Ground state of 5 logarithmic charges on the interval (−1, 1) beside 3 fixed charges

5 classical unit charges move on the interval (−1, 1), with the pair energy −ln|x − x′|. Each also has the energy U(x) = −(1/2) ln|x + 1| − 2 ln|x| − 2 ln|x − 1|, from a charge 1/2 fixed at −1, a charge 2 fixed at 0 and a charge 2 fixed at 1. Find the lowest energy E₀, and how many charges lie on each side of 0.

Bounds, including the cost of any other n, are rounded outwards (lower ones down, upper ones up). Gaps come from the printed bounds.

With the order fixed, and the number n of charges left of 0, every term is convex, so the energy lies above its tangent plane and a stationary point is that sector's minimum. Following Stieltjes, let y = Π(x − x_i). The force on x_i from the other mobile charges is y″/(2y′), and must equal U′ = −(1/2)/(x + 1) − 2/x − 2/(x − 1). So (x³ − x)y″ + (9x² + 3x − 4)y′ vanishes at all 5 zeros of y, and is a multiple of y. The leading power fixes the factor as 65x + λ, with λ still free.

Moving 65xy to the left leaves a tridiagonal eigenvalue problem for λ:
1 ↦ −65x
x ↦ −56x² + 3x − 4
x² ↦ −45x³ + 6x² − 10x
x³ ↦ −32x⁴ + 9x³ − 18x²
x⁴ ↦ −17x⁵ + 12x⁴ − 28x³
x⁵ ↦ 15x⁵ − 40x⁴
The leading minors of λ minus this matrix, by the three-term recursion, are
λ
λ² − 3λ − 260
λ³ − 9λ² − 802λ + 1560
λ⁴ − 18λ³ − 1531λ² + 11208λ + 196560
λ⁵ − 30λ⁴ − 2211λ³ + 37644λ² + 780656λ − 3756480
λ⁶ − 45λ⁵ − 2441λ⁴ + 83049λ³ + 1257076λ² − 23087760λ − 77313600

The last has 6 real roots. Each gives a y with a different n, as isolating its zeros in interval arithmetic shows, so every sector is covered. Σx and E use the unrounded zeros.
λ | Σx | zeros | n | E, at least
−40.009 | −3.236 | −0.974, −0.867, −0.69, −0.468, −0.236 | 5 | 15.8514
−20.776 | −2.104 | −0.969, −0.839, −0.624, −0.352, 0.68 | 4 | 11.3766
−2.97 | −1.057 | −0.961, −0.799, −0.522, 0.466, 0.76 | 3 | 10.308914
15.22 | 0.013 | −0.948, −0.725, 0.307, 0.573, 0.806 | 2 | 12.4658
35.371 | 1.198 | −0.918, 0.207, 0.424, 0.646, 0.839 | 1 | 18.0991
58.164 | 2.539 | 0.146, 0.317, 0.511, 0.701, 0.864 | 0 | 27.8265
Each sector attains its E, so 10.308914 ≤ E₀ ≤ 10.308915, with n = 3. Any other n costs at least 1.0 more. For n = 3, y ≈ x⁵ + 1.057x⁴ − 0.7555x³ − 0.8587x² + 0.1053x + 0.1418.

Cluster bounds, for comparison. Averaging over all subsets of m charges, E is 20/(m(m − 1)) times the mean energy of a subset in the weaker field tU, with t = (m − 1)/4. The same equation gives a subset's minimum. The last column is the gap per pair, relative to the unit coupling.
m | t | best positions | minimum | factor | lower bound | gap
2 | 1/4 | −0.913, 0.66 | 0.25723 | 10 | 2.572 | 77%
3 | 1/2 | −0.948, −0.568, 0.673 | 2.10516 | 10/3 | 7.017 | 33%
4 | 3/4 | −0.962, −0.759, −0.424, 0.678 | 5.77956 | 5/3 | 9.632 | 6.8%